Certified bond orders and spin correlations of a C₁₂H₁₂ non-Kekulé diradical with one hexagon in the Hubbard model

The molecule is C₁₂H₁₂, with the SMILES [CH2]C(=C)c1ccccc1C([CH2])=C. Its 12 carbons, numbered in that order, have one π orbital each, and the 12 bonds are 1–2–3, 4–5–…–11, 2–4, 4–9 and 10–12. The Hamiltonian is H = −t Σ hᵢⱼ + U Σ nᵢ↑nᵢ↓, where hᵢⱼ = Σσ (c†ᵢσ cⱼσ + h.c.) hops along a bond. Here t = 1 and U = 1.5, so energies are in units of t.

Consider the lowest state of this finite lattice model with 12 π electrons and total spin S = Sᶻ = 0, or the equal mixture if there are several. We bound its expectation values of 11 local operators X, such as h₅₆, n₁↑n₁↓ and S₁·S₂. A bond's order is ⟨hᵢⱼ⟩/2.

Bounds are rounded outwards (lower ones down, upper ones up). Ratios and percentages come from the printed numbers.

The Hückel levels are ±2.323, ±1.695, ±1.545, ±0.902, ±0.729 and 0 (twice), so 12 free electrons leave an open shell, with two in the two orbitals at 0. A Lanczos vector of spin 0 over 853,776 determinants shows that the lowest singlet has ⟨H⟩ ≤ −10.7458, against −10.3553 for the best determinant found, a correlation energy of 0.3905. So that singlet's ⟨X⟩ lies between the least and greatest values over all moments that obey its ceiling on ⟨H⟩, make ⟨A†B⟩ a positive semidefinite matrix, and have ⟨A†Z⟩ = 0 for Z = Σnᵢ − 12 and the total Sᶻ and S⁺. They are also invariant under spin rotations, particle–hole conjugation and the eight permutations of the atoms that preserve H. A and B run over 1, cᵢσ, nᵢ, nᵢ↑nᵢ↓, cᵢ↑cᵢ↓ and the spins Sᵢ and the families below, together with adjoints, spin-rotated images and i ↔ j.

level | added | moments | ⟨H⟩ ≥ | room under the ceiling | room/correlation energy | seconds for all X
1 | nᵢ↓cᵢ↑ on the 12 atoms | 160 | −11.2006 | 0.4548 | 116% | 1.9
2 | Sᶻᵢcⱼ↑ + S⁻ᵢcⱼ↓ on the 12 bonds; Sᶻᵢcₖ↑ + S⁻ᵢcₖ↓ on the 16 pairs i, k two bonds apart | 579 | −10.8071 | 0.0613 | 16% | 7.8
3 | c†c and cc on all 66 pairs (the D, Q and G conditions); c†ⱼ↓cᵢ↑cᵢ↓ on the 12 bonds; nᵢcⱼ↑ on the 12 bonds | 1815 | −10.7705 | 0.0247 | 6.3% | 120
4 | stationarity conditions, ⟨[H, A†B]⟩ = 0, true of any eigenstate, for A and B of the form cᵢ↑ or nᵢ↓cᵢ↑ | 1815 | −10.7687 | 0.0229 | 5.9% | 110

Each end of each interval on ⟨X⟩ has its own verified certificate.

X | level 1 | level 2 | level 3 | level 4 | symmetry-averaged trial state
h₁₂ | [0.95, 1.41] | [1.150, 1.322] | [1.191, 1.299] | [1.231, 1.268] | 1.256
h₂₄ | [0.16, 1.27] | [0.52, 0.94] | [0.592, 0.854] | [0.679, 0.761] | 0.710
h₄₅ | [0.54, 1.69] | [0.98, 1.42] | [1.074, 1.351] | [1.179, 1.255] | 1.222
h₄₉ | [0.28, 1.70] | [0.85, 1.37] | [0.962, 1.289] | [1.080, 1.175] | 1.141
h₅₆ | [0.60, 1.78] | [1.06, 1.51] | [1.151, 1.439] | [1.262, 1.344] | 1.307
h₅₆ − h₂₄ | [−0.30, 1.32] | [0.26, 0.86] | [0.383, 0.765] | [0.527, 0.639] | 0.597
n₁↑n₁↓ | [0.038, 0.173] | [0.093, 0.152] | [0.1044, 0.1416] | [0.1170, 0.1291] | 0.1240
n₄↑n₄↓ | [0.07, 0.33] | [0.162, 0.240] | [0.1785, 0.2279] | [0.1959, 0.2160] | 0.2073
S₁·S₂ | [−0.64, 0.64] | [−0.286, −0.188] | [−0.2699, −0.2104] | [−0.2472, −0.2327] | −0.2399
S₁·S₃ | [−0.70, 0.70] | [0.073, 0.166] | [0.110, 0.155] | [0.113, 0.145] | 0.139
S₂·S₄ | [−0.58, 0.58] | [−0.146, −0.004] | [−0.112, −0.030] | [−0.099, −0.039] | −0.062

Level 2 proves that bond 5–6 has a higher order than 2–4 and that the spins on atoms 1 and 3 are ferromagnetically correlated. Subtracting level 4's intervals of h₅₆ and h₂₄ would give [0.501, 0.665], 1.46 times as wide as bounding the difference itself. Stationarity narrows the intervals by 27% for S₂·S₄ up to 76% for S₁·S₂.

A worse trial state raises the ceiling. At level 3 the interval for h₂₄ then grows like this:

ceiling raised by | room | interval | width/√room
0 | 0.0247 | [0.592, 0.854] | 1.7
0.02 | 0.0447 | [0.547, 0.899] | 1.7
0.07 | 0.0947 | [0.465, 0.976] | 1.7
0.4 | 0.4247 | [0.173, 1.244] | 1.6

From the first row to the third, the width goes as the room to the power 0.50, near the ½ expected if the least energy at fixed ⟨X⟩ is quadratic in ⟨X⟩.